Closed-form bounds for [12]annulene in the Hubbard model

The molecule is C₁₂H₁₂, with the SMILES C1=CC=CC=CC=CC=CC=C1. Its 12 carbons, numbered in that order, have one π orbital each, and the 12 bonds are 1–2–…–12 and 1–12. The Hamiltonian is H = −t Σ hᵢⱼ + U Σ nᵢ↑nᵢ↓, where hᵢⱼ = Σσ (c†ᵢσ cⱼσ + h.c.) hops along a bond. Here t = 1 and U = 8, so energies are in units of t.

We bracket E₀, the lowest energy of this finite lattice model with 12 π electrons, from the bond graph and its spectrum. Working figures are rounded, while bounds come from interval arithmetic.

Bounds are rounded outwards (lower ones down, upper ones up), and working figures to the nearest. Gaps and percentages come from the printed bounds.

The graph is bipartite, with the six atoms 1, 3, 5, 7, 9 and 11 on one sublattice and six on the other, so by Lieb's theorem the ground state has spin 0. Its adjacency matrix A has two zero eigenvalues, and the others are ±x, where y = x² solves y⁵ − 12y⁴ + 54y³ − 112y² + 105y − 36 = 0. So x = 2, 1.732 (twice) and 1 (twice). Dropping the repulsion gives E₀ ≥ −2Σx ≥ −14.929.

Langer and Mattis's bound splits H − 24 by spin, into two copies of Tσ + 2Σsᵢ(nᵢσ − ½), where Tσ is one spin's hopping and sᵢ = 2nᵢ,−σ − 1 = ±1 is conserved. With s the diagonal matrix of those signs, each is at least −½tr√(A² + 4 − 2(As + sA)). Changing sign on one sublattice reverses only the last term, so by concavity it can be dropped:
E₀ ≥ 24 − tr√(A² + 4) ≈ 24 − 2(2.828 + 2×2.646 + 2×2.236) − 2×2 = −5.184, and the certified bound is E₀ ≥ −5.185.

Counting closed walks avoids the eigenvalues. From tr A² = 24, Jensen's inequality gives E₀ ≥ 24 − 12√(2 + 4) ≥ −5.394. The graph has 12 bonds, 12 two-bond paths and 12 three-bond paths, so tr A⁴ = 2×12 + 4×12 = 72 and tr A⁶ = 2×12 + 12×12 + 6×12 = 240. The Gauss rule with these moments of y = x² has nodes at the roots of y² − 4y + 2, 0.586 and 3.414, with weights 6.000 and 6.000. It can only overestimate √(y + 4), whose fourth derivative is negative, so E₀ ≥ −5.187, which recovers 99% of the 0.209 that Jensen lost.

For upper bounds, let the two spins fill the negative levels of −A with opposite staggered potentials ±Δ. At Δ = 3.8, with ω = √(x² + Δ²), each eigenvalue ±x contributes −x²/ω to the hopping energy and Δ/ω to the total staggered moment.

x | eigenvalues | ω | x²/ω | Δ/ω
2.000 | 2 | 4.294 | 0.932 | 0.885
1.732 | 4 | 4.176 | 0.718 | 0.910
1.000 | 4 | 3.929 | 0.255 | 0.967
0.000 | 2 | 3.800 | 0.000 | 1.000

The hopping energy is −5.756, and the moment per atom is m = 0.9398. Each atom's double occupancy is (1 − mᵢ²)/4, and uneven moments only lower the total, so this spin-density wave's repulsion is at most 24(1 − m²) ≈ 2.803, and E₀ ≤ −2.952.

A product of singlets puts the two-electron ground state on 1–12, 2–3, 4–5, 6–7, 8–9 and 10–11 (4 − √20 = −0.4721 each). The other six bonds average to zero, so E₀ ≤ −2.832.

With the spin-density wave, −5.185 ≤ E₀ ≤ −2.952, a gap of 76% of that state's binding energy from separate atoms. Redoing the closed-form constructions at other U gives:

U | E₀ ≥ | ≤ spin-density wave | ≤ product of singlets | gap to the best of these
0.5 | −13.736 | −13.477 | −10.593 | 1.9%
1 | −12.655 | −12.046 | −9.369 | 5.1%
2 | −10.807 | −9.337 | −7.416 | 16%
4 | −8.129 | −5.628 | −4.970 | 44%
16 | −2.873 | −1.494 | −1.477 | 92%